A moment hierarchy for spins 1 on a ring of 4 diamonds

All 12 sites have spin s = 1. H = Σ J Sᵢ·Sⱼ over 20 bonds:
J = 3 on 2–3, 5–6, 8–9, 11–12
J = 1 on 1–2, 1–3, 1–11, 1–12, 2–4, 3–4, 4–5, 4–6, 5–7, 6–7, 7–8, 7–9, 8–10, 9–10, 10–11, 10–12
It has 531,441 states and 128 site symmetries. Enclose its ground-state energy E₀.

Bounds are rounded outwards (lower ones down, upper ones up). Gaps and percentages come from the printed bounds.

Luttinger–Tisza. As a matrix, J + diag(μ) ⪰ 0 for μ = 1.34 on {1,4,7,10} and 3.01 on {2,3,5,6,8,9,11,12}. Then H + ½Σ μSᵢ² is a sum of squares, and E₀ ≥ −½Σ μ s(s+1) = −½(4×1.34×2 + 8×3.01×2) ≥ −29.440. With s² instead, unentangled states have ⟨H⟩ ≥ −14.720.

Or split H into solvable pieces and their symmetry images, and add up the minima. S(A) sums the spins on the sites A:
  0.5 S(1,2,3)² ≥ 0 [8 images]
  S₂·S₃ ≥ −1×(1 + 1) = −2; likewise S₅·S₆, S₈·S₉ and S₁₁·S₁₂
Pairs in several pieces get their full J: 3×1 = 3 on 2–3 (and pairs equivalent by symmetry). Subtract the squares' s(s+1) terms, 12×2 = 24. So E₀ ≥ −4×2 − 24 = −32.

From above, couple spins of sizes a and b to c (a ⊗ b → c), step by step. In a coupled state Sᵢ acts as gᵢS(A) (projection theorem), with g = 1 at first. Joining A to B adds the energy K times the product S(A)·S(B), where K = Σ J gᵢgⱼ over the bonds between them:
  S₈ with S₉, 1 ⊗ 1 → 0: product (0 − 2 − 2)/2 = −2, K = 3, energy −6.
  S₇ with S₁₀, 1 ⊗ 1 → 0: product (0 − 2 − 2)/2 = −2, K = 0, energy 0.
  S₁ with S₄, 1 ⊗ 1 → 0: product (0 − 2 − 2)/2 = −2, K = 0, energy 0.
  S₅ with S₆, 1 ⊗ 1 → 0: product (0 − 2 − 2)/2 = −2, K = 3, energy −6.
  S₂ with S₃, 1 ⊗ 1 → 0: product (0 − 2 − 2)/2 = −2, K = 3, energy −6.
  S₁₁ with S₁₂, 1 ⊗ 1 → 0: product (0 − 2 − 2)/2 = −2, K = 3, energy −6.
So E₀ ≤ −4×6 = −24, with S = 0.

Matrix-product states of spin 0 keeping 10 multiplets (0.7 s) certify E₀ ≤ −23.99999. From below, minimize ⟨H⟩ over moments that obey ⟨O†O⟩ ≥ 0 for O in a growing span of operators, and two commutator conditions that any ground state meets. Quadratics are Sᵢ·Sⱼ, Sᵢ×Sⱼ and the symmetric traceless tensors SᵢᵃSⱼᵇ (also with i = j). Gaps are relative to the best trial energy, −24.000:
  the identity and the 12 spins, which is Luttinger–Tisza with the best μ (7 moments, <0.1 s): E₀ ≥ −29.334, gap 22%
  + quadratics on the 20 bonds (51 moments, 0.1 s): E₀ ≥ −25.624, gap 6.8%
  + quadratics on 40 pairs within distance 2 (91 moments, 0.1 s): E₀ ≥ −25.493, gap 6.2%
  + quadratics on all 66 pairs (109 moments, 0.2 s): E₀ ≥ −25.476, gap 6.2%
  + ⟨[H, Sᵢ·Sⱼ×Sₖ]⟩ = 0 (109 moments, 0.1 s): E₀ ≥ −25.472, gap 6.1%
  + ⟨[O†, [H, O]]⟩ ≥ 0 (109 moments, 0.5 s): E₀ ≥ −25.411, gap 5.9%
  + Sᵢ(Sⱼ·Sₖ) and Sᵢ·Sⱼ×Sₖ on connected sites (312 moments, 0.9 s): E₀ ≥ −24.00077, gap 0.0032%
So −2.000065 ≤ E₀/12 ≤ −2.000000. Entanglement gains at least −14.72 + 24 = 9.28, and the enclosure's width, 0.00077, is 0.0083% of that.

The quadratics gain 3.858 in reaching −25.476. That bound falls to −25.981 (13% of the gain lost) without Sᵢ·Sⱼ, falls to −27.741 (59% of the gain lost) without Sᵢ×Sⱼ and falls to −25.897 (11% of the gain lost) without the tensors.

Uncertified mean ⟨Sᵢ·Sⱼ⟩ in the last relaxation (matrix-product state in brackets):
  distance 1: −0.231 (−0.0003) on 16 pairs like 1–2, −1.692 (−2.000) on 4 pairs like 2–3
  distance 2: 0.062 (−0.808) on 4 pairs like 1–4, 0.0002 (0.000) on 16 pairs like 2–5
  distance 3: 0.021 (0.0001) on 16 pairs like 1–5
  distance 4: −0.317 (−0.382) on 2 pairs like 1–7, −0.003 (0.000) on 8 pairs like 2–8
The pieces' gap of 33% arises as the trial state's unrounded correlations give 0.5 S(1,2,3)² ≈ 1.00 against 0. Any other piece is within 0.01 of its minimum.

With ⟨H⟩ at most the trial energy, quadratics and commutators certify that in any ground state ⟨Sᵢ·Sⱼ⟩, averaged over the 16 pairs like 1–2, is in [−0.664, 0.001], which leaves its sign open. Likewise S(S+1) ≤ 20.1, so the total spin is at most 4.